Magnetization steps of spins 1 on a tube of 3 stacked squares

All 12 sites have spin s = 1. H = Σ J Sᵢ·Sⱼ over 20 bonds:
J = 1 on 1–2, 1–4, 1–5, 2–3, 2–6, 3–4, 3–7, 4–8, 5–6, 5–8, 5–9, 6–7, 6–10, 7–8, 7–11, 8–12, 9–10, 9–12, 10–11, 11–12
Bound the lowest energy E(S) of each total spin. With M the total Sᶻ, which M are provably the ground state's in H − hM?

Bounds on E(S) are rounded outwards (lower ones down, upper ones up). Gaps, steps and percentages come from the printed numbers.

The polarized state has E(12) = 20×1 = 20. A magnon Σ uᵢS⁻ᵢ lowers this by ε if εuᵢ = Σⱼ J sⱼ(uᵢ − uⱼ). Here Σⱼ J sⱼ is 3 on {1,2,3,4,9,10,11,12} and 4 on {5,6,7,8}, which leads to ε(ε − 1)(ε − 2)²(ε − 3)³(ε − 4)(ε − 5)³(ε − 7) = 0. The largest ε is 7. With each spin split into 2s spins 1/2, magnons are bosons whose hard cores and SᶻSᶻ repulsion (J > 0) only raise the energy, so E(12 − k) ≥ 20 − 7k, and ε is the saturation field. A mode with this ε has u = 2 on {6,8}, 1 on {1,3,9,11}, −1 on {2,4,10,12} and −2 on {5,7}.

For S = 10, split H − 7M into solvable pieces, whose minima add up to a lower bound. S(A) sums the spins on the sites A, and a ⊗ b → c gives the sizes of two spins and of their sum. M′ is a piece's own M:
  S₅·S(1,9) − 3M′ is least at 1 ⊗ 2 → 2: −1 − 3×2 = −7; likewise S₆·S(2,10), S₇·S(3,11) and S₈·S(4,12)
  S(1,3)·S(2,4) − 4M′ is least at 2 ⊗ 2 → 3: 0 − 4×3 = −12; likewise S(9,11)·S(10,12)
  S(5,7)·S(6,8) − 4M′ is least at 2 ⊗ 2 → 3: 0 − 4×3 = −12
The pieces' fields total 4 + 3 = 7 on every site. The sum is −4×7 − 2×12 − 12 = −64, so at M = S, E(S) ≥ −64 + 7S.

A moment bound minimizes ⟨H⟩ requiring only ⟨O†O⟩ ≥ 0 for spin polynomials O of a given degree (at degree 3, scalars and vectors on connected sites), and that S² acts as S(S+1) in the moments used. From degree 2 it also uses two facts about a sector's lowest state: ⟨[H, Sᵢ·Sⱼ×Sₖ]⟩ = 0, and ⟨[O, [H, O]]⟩ ≥ 0 for O = Σ c Sᵢ·Sⱼ. At S = 10 the sizes are 10 (<0.1 s), 204 (0.2 s) and 1053 (2 s) moments. Certified bounds on E(S), with the pieces retuned for each S:
S | multiplets | magnons ≥ | pieces ≥ | degree 1 ≥ | degree 2 ≥ | degree 3 ≥ | trial ≤
11 | 11 | 13.000 | 13.000 | −4.085 | 12.838 | 12.999 | 13.000
10 | 66 | 6.000 | 6.000 | −10.133 | 6.397 | 6.643 | 6.665
9 | 274 | −1.000 | −0.500 | −15.607 | 0.614 | 0.899 | 0.948
8 | 869 | −8.000 | −6.334 | −20.515 | −4.547 | −4.257 | −4.185
7 | 2211 | −15.000 | −11.400 | −24.864 | −9.110 | −8.835 | −8.749
6 | 4642 | −22.000 | −15.600 | −28.660 | −13.090 | −12.843 | −12.750
5 | 8162 | −29.000 | −19.286 | −31.907 | −16.497 | −16.286 | −16.192
4 | 12,078 | −36.000 | −22.600 | −34.609 | −19.337 | −19.162 | −19.073
3 | 14,938 | −43.000 | −25.000 | −36.767 | −21.610 | −21.470 | −21.392
2 | 15,026 | −50.000 | −26.000 | −38.384 | −23.317 | −23.205 | −23.142
1 | 11,298 | −57.000 | −26.000 | −39.462 | −24.451 | −24.359 | −24.317
0 | 4213 | −64.000 | −26.000 | −40.001 | −25.012 | −24.924 | −24.908

Relative to the spectrum's width, about 20 + 24.908 = 44.908, the worst gaps to the trial energies are 87% for magnons (at S = 0), 8.0% for pieces (at S = 3), 38% for degree 1 (at S = 11), 0.81% for degree 2 (at S = 8) and 0.21% for degree 3 (at S = 5).

M = S is lowest wherever its trial energy − hS is below the lower bound − hS′ of every other spin S′. That proves these steps below saturation:
  M = 0 between h = 0 and −24.359 + 24.908 = 0.549
  M = 1 between h = −24.317 + 24.924 = 0.607 and −23.205 + 24.317 = 1.112
  M = 2 between h = −23.142 + 24.359 = 1.217 and −21.47 + 23.142 = 1.672
  M = 3 between h = −21.392 + 23.205 = 1.813 and −19.162 + 21.392 = 2.23
  M = 4 between h = −19.073 + 21.47 = 2.397 and −16.286 + 19.073 = 2.787
  M = 5 between h = −16.192 + 19.162 = 2.97 and −12.843 + 16.192 = 3.349
  M = 6 between h = −12.75 + 16.286 = 3.536 and −8.835 + 12.75 = 3.915
  M = 7 between h = −8.749 + 12.843 = 4.094 and −4.257 + 8.749 = 4.492
  M = 8 between h = −4.185 + 8.835 = 4.65 and 0.899 + 4.185 = 5.084
  M = 9 between h = 0.948 + 4.257 = 5.205 and 6.643 − 0.948 = 5.695
  M = 10 between h = 6.665 − 0.899 = 5.766 and 13 − 6.665 = 6.335
  M = 11 between h = 13 − 6.643 = 6.357 and 20 − 13 = 7
The widest of these, at 11/12 of the full M, spans 9.2% of the saturation field. The graph is bipartite, so Lieb–Mattis gives S = 0 at h = 0 without any numerics.